Si–H stretches of fluoro(fluoromethyl)silane with 4 quanta

In fluoro(fluoromethyl)silane (SMILES FC[SiH2]F), with the dihedral F–Si–C–F near 180°, take 2 Si–H bonds that share their Si atom, namely those of the SiH₂ group, and no other motion. With Δrᵢ a bond's extension and Morse parameters a = 1.46 Å⁻¹, let xᵢ = aᵢΔrᵢ ∈ ℝ, pᵢ = −i∂/∂xᵢ and yᵢ = 1 − exp(−xᵢ). Masses, angles and B3LYP/def2-SVP force constants, rounded, give in cm⁻¹

H = 36.9(p₁² + p₂²) − 0.93p₁p₂ + 34800(y₁² + y₂²) + 590y₁y₂.

With eigenvalues E₀ ≤ E₁ ≤ … counted by multiplicity, enclose the cluster E₁₀ to E₁₄, in which the bonds share 4 quanta. All claims are about this model, not about experiment.

Bounds, including derived ones and the highest Ritz value, are rounded outwards (lower ones down, upper ones up), and the fraction paid for each cross term is rounded up. Percentages come from the printed numbers.

Uncoupled, the Morse levels are 2266.380(v + ½) − 36.9(v + ½)². In products of those states the cluster's diagonal energies are 10576.9 for |40⟩, |04⟩; 10800.1 for |31⟩, |13⟩; 10874.6 for |22⟩. Moving one quantum gives elements such as ⟨40|H|31⟩ = −8.2 and ⟨31|H|22⟩ = −10.1; for harmonic bonds 1 and 2 with a single quantum it would be −0.465·30.71 + 295/30.71 = −4.7, where 30.71 is √(34800/36.9). The eigenvalues of this block are the usual local-mode estimate, and are not bounds.

To count levels, pay for each cross term out of its two squares (2|ab| ≤ a² + b²). That leaves 0.987 of the pᵢ² terms and 0.991 of the yᵢ² terms, so H is at least a sum of Morse oscillators with levels 2241.446(v + ½) − 36.4203(v + ½)². It gives E₁₀ ≥ 10460.6, which is 115 too low. But it has just 15 states with at most 4 quanta, and the lowest of the others, |05⟩, proves E₁₅ ≥ 12337.8.

That is 1460 above the highest Ritz value in those 15 products, 10877.69, so Temple's inequality, with that Ritz vector's variance, gives E₁₄ ≥ 10874.60. For the other levels it would divide by spacings inside the cluster. Lehmann's method needs only the outer gap: if (H − λ)(H − 12337.8) is negative on a j-dimensional space, then E_(15−j) > λ. The table gives the distance between Lehmann's and Ritz's bounds before rounding (but with their floating-point margins), for three levels and for the widest in the cluster, which is also given relative to the cluster's spread of 301.

quanta in the basis | functions | E₀ | E₁₀ | E₁₄ | widest | widest/spread | time
≤ 4 | 15 | 1.4×10⁻⁵ | 1.4 | 3.1 | 3.1 | 1.0% | 20 ms
≤ 6 | 28 | 2.3×10⁻⁷ | 0.20 | 0.33 | 0.41 | 0.14% | 30 ms
≤ 8 | 45 | 1.4×10⁻⁷ | 0.0033 | 0.0041 | 0.0060 | 0.0020% | 30 ms
≤ 10 | 66 | 1.7×10⁻⁷ | 9.4×10⁻⁵ | 7.7×10⁻⁵ | 9.9×10⁻⁵ | 3.3×10⁻⁵% | 40 ms

The best enclosures are 2247.96230 ≤ E₀ ≤ 2247.96231 and the following. The last column is the Ritz state's weight on products with all quanta in one bond, uncertified.

level | enclosure | block's eigenvalue | which is | weight
E₁₀ | [10575.9404, 10575.9406] | 10576.553 | too high | 1.00
E₁₁ | [10575.9479, 10575.9480] | 10576.561 | too high | 1.00
E₁₂ | [10796.7941, 10796.7943] | 10797.405 | too high | 0.001
E₁₃ | [10800.2515, 10800.2517] | 10800.854 | too high | 0.001
E₁₄ | [10876.5867, 10876.5869] | 10877.181 | too high | 1×10⁻⁵

The same calculation encloses the lower clusters. The lowest 2 levels of a cluster span [8.8961, 8.8962] with 1 quantum, [1.2846, 1.2847] with 2, [0.10297, 0.10300] with 3 and [0.00730, 0.00760] with 4. So for these Si–H bonds the span provably shrinks from 1 to 4 quanta.

Gaps and ratios use the printed bounds unless stated. Intermediate decimals and uncertified values are each rounded from full precision.